Exactly solvable pieces for the mixed-spin (5/2, 1) Heisenberg model on the square-kagome lattice, J = (1/2, −1)

Spins 5/2 (A sites) and 1 (B sites) sit on the infinite square-kagome lattice (corner-sharing triangles around squares and octagons). Its 2D cell has six sites (A1, A2, B1 to B4), and B2(0,1) is B2 shifted by (0,1) cells. Each cell's twelve bonds form two symmetry classes:
class 1, J₁ = 1/2: A1–B1, A1–B2(0,1), A1–B3, A1–B4(0,1), A2–B1(−1,0), A2–B2(−1,0), A2–B3, A2–B4 (making a connected net)
class 2, J₂ = −1: B1–B2, B1–B3, B2–B4, B3–B4 (making squares)
H = Σ J Sᵢ·Sⱼ counts each bond once, with ħ = 1. Bound the ground-state energy per site, e.

Decimal bounds are rounded outwards (lower ones down, upper ones up). Gaps and percentages come from the printed numbers.

Let cₖ be the mean of ⟨S·S⟩ over class k. The classes have 4/3 and 2/3 bonds per site, so e = (2/3)c₁ − (2/3)c₂. An operator inequality on a small piece, averaged over its symmetry copies, constrains c₁ and c₂ in any state. Minimizing e under such constraints gives a lower bound. A piece's sites are numbered as listed, and a sum of spins shares its letter with its quantum number.

Single bonds allow −7/2 ≤ c₁ ≤ 5/2 for spins 1 and 5/2 and −2 ≤ c₂ ≤ 1 for spins 1 and 1, so e ≥ −3, with the optimum c = (−7/2, 1).

Stars.
(a) On the two-arm star {B1, A1, A2(1,0)}, K = S₂+S₃ and T = S₁+K give S₁·K = (1/2)T(T+1) − (1/2)K(K+1) − 1, with minimum −6 at (K, T) = (5, 4) (next −5 at (4, 3), then −4 at (3, 2)). Its two bonds of class 1 give 2c₁ ≥ −6, which the last optimum's −7 violates.
By c₂ ≤ 1 and (a), e = (2/3)(−c₂) + (1/3)(2c₁) ≥ −2/3 − 2 = −8/3, now at c = (−3, 1).

Simplices gain nothing, as c = (−3, 1) still satisfies the one inequality kept for these pieces: 2c₁ + c₂ ≥ −6, from equal weights on the triangle {B1, B3, A1}.

Complete multipartite pieces gain nothing, as c = (−3, 1) still satisfies the one inequality kept for these pieces: 4c₂ ≥ −6, from equal weights on the square {B1, B4, B2, B3} (opposite corners first).

Pieces with weighted inner bonds.
(b) On the tailed triangle {B1, A1, B2, A2(1,0)}, K = S₃+S₄, L = S₂+K and T = S₁+L give 5S₁·L + 2S₃·S₄ = (5/2)T(T+1) − (5/2)L(L+1) + K(K+1) − 63/4, with minimum −32 at (K, L, T) = (3/2, 4, 3) and (5/2, 5, 4) (next −30 at (7/2, 6, 5)). Its bonds 1–2, 1–4, 3–4 (class 1) and 1–3 (class 2), counted with their weights, give 12c₁ + 5c₂ ≥ −32, which the last optimum's −31 satisfies.
They gain nothing, as c = (−3, 1) still satisfies all 22 inequalities kept for these pieces. The others aren't listed here.

Trial states give upper bounds.
Put B1, B2, B3 and B4 down and A1 and A2 up in every cell. Then 8 of 8 and 0 of 4 bonds are antiparallel, so c = (−5/2, 1) and e ≤ −7/3 < −2.3333.
On each antiparallel bond, with i up and j down, now apply exp(−2iθ SˣᵢSʸⱼ), and write s = sin θ, u = cos θ. These gates commute, and a partner of spin S shortens a site's mean spin by u^(2S). Summing 2S over a site's partners gives m = 8 (A1, A2) and 10 (B1, B2, B3, B4). With g = uᵐ⁻¹, a gated bond's ⟨S·S⟩ is multiplied by gᵢgⱼ + s(gᵢ + gⱼ), and any other's by u^(2S) for each partner that its ends don't share:
  c₁ = −(5/2)u¹⁶ − (5/2)su⁷ − (5/2)su⁹
  c₂ = u¹⁰
At s = 0.09, c ≈ (−2.77812, 0.96015) and e ≤ −2.4921.

Each row keeps the pieces above it, except in the last column. Gaps run from the exact fractions above to the −2.4921 of the gated state, relative to its magnitude.
pieces added | inequalities kept for these pieces (the strongest for each left side) | e ≥ | gap | e ≥ from these and single bonds
single bonds | 4 | −3.0000 | 20% | −3.0000
stars | 5 | −2.6667 | 7.0% | −2.6667
simplices | 1 | −2.6667 | 7.0% | −3.0000
complete multipartite pieces | 1 | −2.6667 | 7.0% | −3.0000
pieces with weighted inner bonds | 22 | −2.6667 | 7.0% | −2.7223
The last column also rests on:
  for pieces with weighted inner bonds, e = (17/18)(−c₂) + (1/18)(12c₁ + 5c₂) ≥ −17/18 − 16/9 = −49/18
Of the inequalities kept in all rows together, 25 aren't printed above, as no bound in the table needs them.

So −2.6667 ≤ e ≤ −2.4921. The gated state leaves slack 0.0399 in c₂ ≤ 1 and 0.4438 in (a). Multiplied by 2/3 and 1/3, that is 15% and 85% of the gap of 0.1746. With e ≤ −2.4921, single bonds and the lettered inequalities force −3.000 ≤ c₁ ≤ −2.738; c₂ ≥ 0.756. Separable pairs have c₁ ≥ −5/2, so there are entangled bonds in class 1.